The scattering length of the potential (e^(−r) − e^(−2r))/r in the s wave, bounded by its Born series

In the continuum in three dimensions, H = −∇² + g v(r) (ħ = 1, mass ½), with v(r) = (e^(−r) − e^(−2r))/r. At zero energy and ℓ = 0 the radial function R approaches 1 − a/r. How tightly do N Born terms confine a at g = 8 and g = −2.3, and what changes with ℓ = 1?

Bounds are rounded outwards (lower ones down, upper ones up), as is the limit on the eigenvalues x, but coefficients in formulas go to the nearest. Percentages, except shares of μ, come from the printed numbers.

In the Born series a = m₀g − m₁g² + m₂g³ − …, each order inserts v and the zero-energy Green function 1/max(r, s) once more. Piecewise Taylor polynomials enclose these nested integrals in 0.3 s:

m₀ = ∫ r² v dr = 3/4 = 0.75
m₁ ≈ 0.2291667, m₂ ≈ 0.07708380, m₃ ≈ 0.02628981, m₄ ≈ 0.008988162, m₅ ≈ 0.003074350, m₆ ≈ 0.001051656

These are moments of a positive measure μ on the eigenvalues x of the Birman–Schwinger kernel K = √v (−∇²)⁻¹ √v, and a = ∫ g dμ/(1 + gx). Here Tr K = 1/2 = 0.5 and Tr K² ≈ 0.12263, which exceeds each x², so 0 < x < 1/2.8. For g > −2.8, Jensen's inequality for dμ shows that 0.750000g/(1 + 0.305556g) is below a for repulsion and above it for attraction. For x dμ it gives a ≤ 0.750000g − 0.229167g²/(1 + 0.336366g). For (1 − 2.8x)dμ, whose mean is (m₁ − 2.8m₂)/(m₀ − 2.8m₁) ≈ 0.123065, it gives a ≥ 0.165289g/(1 + 0.123065g) + 0.584711g/(1 + 5g/14). With m₀m₂ − m₁² ≈ 0.0052955, m₀m₃ − m₁m₂ ≈ 0.0020523 and m₁m₃ − m₂² ≈ 0.000082836, the two-point Gauss rule sharpens the first formula to (0.750000g + 0.0615034g²)/(1 + 0.387560g + 0.0156428g²). Decimals are shown rounded, while these formulas, the Born sums and the bounds use unrounded ones. The tables use such rules for N moments, fixing nodes at the ends of the range as needed (Radau, Lobatto), and gaps are relative to a as found by direct integration.

At g = 8 the series diverges, its radius being below m₀/m₁ ≈ 3.273:
N | Born sum | lower | upper | gap
1 | 6.000 | 1.55 | 6.00 | 228%
2 | −8.667 | 1.74 | 2.20 | 24%
3 | 30.80 | 1.879 | 2.027 | 7.6%
4 | −76.88 | 1.9476 | 1.993 | 2.3%
5 | 217.6 | 1.9493 | 1.95358 | 0.22%
6 | −588.3 | 1.952826 | 1.95336 | 0.027%
7 | 1617 | 1.952837 | 1.9528666 | 0.0015%
Direct integration (uncertified) gives 1.9528638, so the upper bound has 88% of the slack at N = 4.

At g = −2.3 the sector has no bound state, since 2.3 < 2.8:
N | Born sum | lower | upper | gap
1 | −1.725 | −9.66 | −1.72 | 108%
2 | −2.937 | −8.52 | −5.80 | 37%
3 | −3.875 | −8.07 | −7.08 | 14%
4 | −4.611 | −7.71 | −7.3141 | 5.4%
5 | −5.189 | −7.362 | −7.32342 | 0.53%
6 | −5.644 | −7.3259 | −7.3238847 | 0.028%
7 | −6.003 | −7.323935 | −7.32389372 | 0.00056%
Direct integration (uncertified) gives −7.32389395, so the four-term sum misses by 37% and the Gauss rule by 0.13%.

With ℓ = 1, R approaches r − a/r²:
m₀ = ∫ r⁴ v dr/3 = 15/8 = 1.875
m₁ ≈ 0.06124614, m₂ ≈ 0.003427386, m₃ ≈ 0.0002203992
Now Tr K = 1/6 ≈ 0.16667 and Tr K² ≈ 0.0061624, so 0 < x < 1/12.7. For g > −12.7, 1.38025g/(1 + 0.0161491g) + 0.494745g/(1 + 10g/127) ≤ a ≤ 1.87500g − 0.0612461g²/(1 + 0.0559608g). At g = 8 that is 12.207 ≤ a ≤ 12.293, around the integrated 12.2469, a gap of 0.70% instead of 7.6%. The Gauss rule (1.87500g + 0.0812642g²)/(1 + 0.0760055g + 0.000654751g²) gives a ≥ 12.2433. Numerically, the largest x is 1/14.41 instead of 1/2.923, and its share of μ 33% instead of 88%.